Boundary terms in a cluster bound for the Hubbard model on a chain with four-rings and five sites per cell at n = 1/2

Spin-½ electrons move on an infinite one-dimensional lattice with sites A, B, C, D and E in each cell. Each cell's bonds, with the far end's cell offset in brackets, are of three types:
  α: A–C, A–D, B–C, B–D
  β: C–E, D–E
  γ: E–E(1)
Coordination numbers are 2 for A and B, 3 for C and D, and 4 for E.

  H = −Σ_bonds t T_ij + Σ_sites U d_i,

with T_ij = Σ_σ (c†_iσ c_jσ + h.c.), n_i = n_i↑ + n_i↓ and d_i = n_i↑ n_i↓. Here t = 1 and U = 1. There are n = 1/2 electrons per site, or 5/2 per cell, and e is the ground-state energy per site.

Take the cluster A0 C0 E0 C1 E1, with sites numbered 1 to 5 in that order. Sites are named by position, so B1 is site B of cell 1. Which equalities between the means of equivalent operators raise its lower bound on e most, starting from equal weights?

Bounds are rounded outwards (lower ones down, upper ones up). Gaps and percentages come from the printed numbers.

Averaging a ground state over the lattice's symmetries keeps its energy and gives equivalent terms equal means. The equivalent sites are A ~ B and C ~ D. So if a cluster operator h has the same total coefficient, for each type of term, as one cell of H − μ Σ n_i, then 5e − 2.5μ = ⟨h⟩, which is at least the lowest level λ of h over all sectors of particle number and Sᶻ. Each bound has its own best μ, and a cluster's means refer to a mixture of the lowest states of h with the right density. The cluster has the bonds α 12, β 23 45, γ 35. Equal weights give
  h = −4 T_12 − (T_23 + T_35 + T_45) + 2 d_1 + (d_2 + d_4) + 0.5(d_3 + d_5) − μ[2 n_1 + (n_2 + n_4) + 0.5(n_3 + n_5)],
and e ≥ −1.4962 at μ ≈ −1.97. The largest sector has 100 states. Some of the means that should agree are (uncertified)
  d_2 0.235, d_4 0.0002;
  d_3 0.037, d_5 0.011;
  T_23 1.138, T_45 0.257;
  n_2 1.000, n_4 0.058;
  n_3 0.433, n_5 0.298.

Upper bounds come from trial states. Uncorrelated sites, filled at random so as to minimize just the on-site terms, have energy 0. A Hartree–Fock state with no appreciable local spins and about equal densities on equivalent sites gives e ≤ −1.0651. Matrix-product states of bond dimension 16, 40 and 100 give e ≤ −1.0561, −1.0681 and −1.0714. A gap is the distance from a lower bound to −1.0714, relative to the energy 1.0714 gained over the uncorrelated sites.

If operators F and G are equivalent in the lattice, a multiple of F − G may be added to h, and the best one forces ⟨F⟩ = ⟨G⟩. We write X_ij = Σ_σ (c†_iσ c_jσ + h.c.) n_i,−σ, Y_ij = Σ_σ (c†_iσ c_jσ + h.c.)(n_i,−σ − n_j,−σ)² and R_kij = c†_k↑ c†_k↓ (c_i↓ c_j↑ + c_j↓ c_i↑) + h.c. For the five types of operator whose means disagree most, among simple ones on up to three orbitals, imposing just the most violated relation gives
  n_2 − n_4, with mean 0.942: e ≥ −1.3276;
  T_23 − T_45, with mean 0.881: e ≥ −1.4385;
  Y_23 − Y_45, with mean 0.718: e ≥ −1.4385;
  X_23 − X_45, with mean 0.573: e ≥ −1.3987;
  n_2 T_35 − n_4 T_35, with mean 0.459: e ≥ −1.4598.
Each step below makes such trials and keeps the best, reoptimizing all coefficients. An arrow is a translation, and ~ another symmetry.
step | F | G | their sites | ⟨F⟩, ⟨G⟩ before | both after | lower bound | its rise as a share of the starting gap
1 | n_2 | n_4 | C0 → C1 | 1.000, 0.058 | 0.549 | −1.3276 | 40%
2 | n_5 T_34 | n_3 T_25 | E1 E0 C1 ~ E0 C0 E1 | 0.231, 0.077 | 0.133 | −1.3248 | 0.7%
3 | X_23 | X_45 | C0 E0 → C1 E1 | 0.272, 0.199 | 0.249 | −1.3232 | 0.4%
4 | T_45 | T_23 | C1 E1 → C0 E0 | 1.101, 1.005 | 1.047 | −1.3212 | 0.5%
5 | R_425 | R_234 | C1 C0 E1 ~ C0 E0 C1 | 0.079, 0.046 | 0.061 | −1.3207 | 0.1%
6 | n_2 T_35 | n_4 T_35 | C0 E0 E1 ~ C1 E0 E1 | 0.431, 0.416 | 0.425 | −1.3205 | 0.05%
7 | n_3 T_24 | n_5 T_24 | E0 C0 C1 ~ E1 C0 C1 | −0.035, −0.043 | −0.038 | −1.3205 | 0%

Steps 2, 3, 5, 6 and 7 bring in operators that h did not contain. Rounded to three decimals, the final certificate, at μ = −1.955, adds to h
  1.292(n_2 − n_4) + 0.183(n_5 T_34 − n_3 T_25) + 0.401(X_23 − X_45) + 0.167(T_45 − T_23) + 0.193(R_425 − R_234) + 0.088(n_2 T_35 − n_4 T_35) + 0.086(n_3 T_24 − n_5 T_24).
With 0, 1, 2, … electrons the lowest levels are about 0.00, −1.01, −1.715, −1.715, −1.674, −0.62, 0.66, 3.56, 6.92, 15.35, 24.55. The proved minimum gives e ≥ [−1.7147 − 1.955 × 2.5]/5 ≥ −1.3205.

Optimizing the weights of H's terms imposes 5 relations and gives −1.3216. Whole families, with S_i the spin at i, P_ij = c†_i↑ c†_i↓ c_j↓ c_j↑ + h.c. and S_ij = ½ c†_i σ c_j + h.c. (σ being the Pauli matrices), add to that:
family | more relations | lower bound | share of that gap closed
+ n_k T_ij | 6 | −1.3205 | 0.4%
+ n_k S_i·S_j | 6 | −1.3206 | 0.4%
+ R_kij | 6 | −1.3206 | 0.4%
+ S_k·S_ij | 6 | −1.3206 | 0.4%
+ S_i·S_j | 2 | −1.3207 | 0.4%
+ X_ij | 6 | −1.3207 | 0.4%
+ n_i n_j | 2 | −1.3207 | 0.4%
+ n_k n_i n_j | 2 | −1.3208 | 0.3%
+ d_k T_ij | 6 | −1.3210 | 0.2%
+ n_i d_j | 6 | −1.3210 | 0.2%
+ Y_ij | 2 | −1.3211 | 0.2%
+ T_ij | 1 | −1.3212 | 0.2%
+ P_ij | 2 | −1.3214 | 0.1%
+ the families on up to two orbitals together | 23 | −1.3199 | 0.7%
+ the families on up to three orbitals together | 61 | −1.3198 | 0.7%
The first eight families' largest mismatches at the optimized weights are n_4 T_25 0.341 against n_2 T_34 0.318; n_2 S_4·S_5 −0.043 against n_4 S_2·S_3 −0.056; R_435 0.180 against R_235 0.149; S_4·S_35 −0.142 against S_2·S_35 −0.165; S_4·S_5 −0.100 against S_2·S_3 −0.123; X_42 0.107 against X_24 0.079; n_2 n_3 0.214 against n_4 n_5 0.191; n_2 n_3 n_5 0.060 against n_3 n_4 n_5 0.044.
The families d_i d_j and d_k S_i·S_j, with eight relations in all, gain next to nothing alone and have no row. The last row took 0.4 s from a warm start, and the seven chosen relations reach 99.6% of its gain over their starting point.

The gap 0.2484 of the best bound splits among the terms of H by the difference of their uncertified means:
term | coefficient per site | mean in the bound | in the best trial state | part of the gap
d_i on A and B | 0.4 | 0.0233 | 0.0320 | 0.003
d_i on C and D | 0.4 | 0.0546 | 0.0471 | −0.003
d_i on E | 0.2 | 0.0765 | 0.0953 | 0.004
T_ij on α bonds | −0.8 | 0.9313 | 0.8623 | 0.055
T_ij on β bonds | −0.4 | 1.0493 | 0.6570 | 0.157
T_ij on γ bonds | −0.2 | 1.0072 | 0.8477 | 0.032

Result: −1.3198 ≤ e ≤ −1.0714, a gap of 23%. The lower bound comes from adding the families on up to three orbitals together, by a separate certificate that is not shown.